Bounds on the strength of the ²B₁ → ²A₁ line of CCl

CCl has a bond of 1.66 Å, with z pointing from C to Cl. Ĥ is the Coulomb Hamiltonian of 11 electrons (12 more are frozen) in 8 orbitals: 5σ² 6σ² 2π⁴ 7σ² 3π¹ of Hartree–Fock (ROHF) in cc-pVTZ, and the 2 virtual combinations closest to the STO-3G space. Its rounded integrals define a finite-basis problem, not the continuum one. Energies are in mEh, with totals counted from E(ROHF) = −497.253 Eh. The spin-averaged Fock levels are 5σ −1194 (78% on Cl), 6σ −780 (53% on Cl), 2π −536/−529, 7σ −490 (72% on C), 3π −127/134 and 8σ 404 (60% on C). Percentages are uncertified weights of orbitals on atoms and, below, of vectors in excitations i → a of the ROHF determinant (only the largest are listed). The active orbitals are then relaxed to minimize the mean energy of the two states below (CASSCF), and keep their names.

ψ₀ is the lowest of 252 ²B₁ states and ψ₁ the lowest of 264 ²A₁ states (in C₂v), ω above it. In the full point group, either may be one component of a degenerate level. Bound T = |⟨ψ₁|Σx|ψ₀⟩|, with the sum over electrons, in bohr, and this component's oscillator strength f = ⅔ωT² (ω in Eh), given sharp floors under the next level of each symmetry. The trial pairs φ₀, φ₁ start from the determinant with ROHF's occupations and its best combination of single excitations (rank 0/1), and are improved by the Ritz method in their Krylov spaces. Bounds are rounded outwards. Widths are taken from the printed bounds; other table entries, intermediate steps and diagnostics use unrounded values.

As an exception, the bounds on f come from the printed ones on T and ω. The sines s₀ and s₁ and the margin e are rounded up, and the percentage after “at least” down.

ψ₁ is 94% 7σ → 3π. The second levels, rounded down and proved by untimed Cholesky factorizations, are β = 195 for ²B₁ (89% 2π → 3π) and 157 for ²A₁ (89% 7σ → 3π). Filling the highest eigenvalues of x in these orbitals, 0.96, 0.91, 0, 0, 0 and 0, with 11 electrons gives ‖Σx‖ ≤ 3.8.

A trial state with mean energy E and spread σ is within an angle tan θ ≤ σ/(β − E) of its target; call the resulting sines s₀ and s₁. Let t = |⟨φ₁|Σx|φ₀⟩|, and let Δ_j = √(‖Σx φ_j‖² − t²) be the size of whatever else the operator makes of φ_j. Splitting each ψ along and across its φ, Cauchy–Schwarz puts T within e = s₁Δ₀ + s₀Δ₁ + s₀s₁‖Σx‖ of t cos θ₀ cos θ₁.

At Krylov 24, tan θ₀ ≤ 0.003460/(195 + 51.6895) and tan θ₁ ≤ 1.631/(157 − 125.2437), so s₀ = 1.41×10⁻⁵ and s₁ = 0.0513. There t = 0.3303, Δ₀ = 0.882 (71% 6σ → 3π and 14% 7σ → 3π) and Δ₁ = 0.871 (70% 6σ 7σ → 3π² and 11% 7σ² → 3π²). So e = 0.0513×0.882 + 1.41×10⁻⁵×0.871 + 1.41×10⁻⁵×0.0513×3.8 ≈ 0.0453, and T lies between 0.9987×0.3303 − e and 0.3303 + e, in [0.284, 0.376]. Temple's corrections σ²/(β − E) are 0 and 0.0838, which put ω in [176.849, 176.934] about E₁ − E₀ = 176.9332.
trial pair | dimensions | ms | t | Δ₀ | Δ₁ | s₀ | s₁ | T | ω | f
rank 0/1 | 1/6 | 0.3 | 0.5197 | 0.804 | 0.360 | no bound, as E > β | – | – | – | –
Krylov 2 | 2/2 | 0.5 | 0.5171 | 0.795 | 0.379 | 0.432 | 0.995 | [0, 3.2] | [−745, 242] | ≤ 1.7
Krylov 4 | 4/4 | 0.9 | 0.5018 | 0.796 | 0.404 | 0.186 | 0.925 | [0, 2.0] | [86, 198] | [0, 0.53]
Krylov 6 | 6/6 | 1 | 0.4793 | 0.809 | 0.443 | 0.0949 | 0.898 | [0, 1.6] | [106, 191] | [0, 0.33]
Krylov 8 | 8/8 | 2 | 0.4573 | 0.823 | 0.499 | 0.0365 | 0.889 | [0, 1.4] | [104, 187] | [0, 0.25]
Krylov 12 | 12/12 | 2 | 0.3793 | 0.862 | 0.790 | 0.00741 | 0.817 | [0, 1.2] | [119, 179] | [0, 0.18]
Krylov 16 | 16/16 | 3 | 0.3378 | 0.879 | 0.859 | 0.000985 | 0.360 | [0, 0.66] | [172.5, 177.3] | [0, 0.052]
Krylov 24 | 24/24 | 4 | 0.3303 | 0.882 | 0.871 | 1.41×10⁻⁵ | 0.0513 | [0.284, 0.376] | [176.849, 176.934] | [0.0095, 0.0167]

At Krylov 24, 99.97% of e comes from the upper state's angle alone; the upper state is 32 below its β, and the lower one 247. T's interval, of first order in the errors, is 28% of its middle wide, while ω's, of second order, is 0.048%. This space has no diffuse or outer correlating orbitals, so the real line can lie far from the model's. The starting pair gives f = 0.0326, at least 95% too high.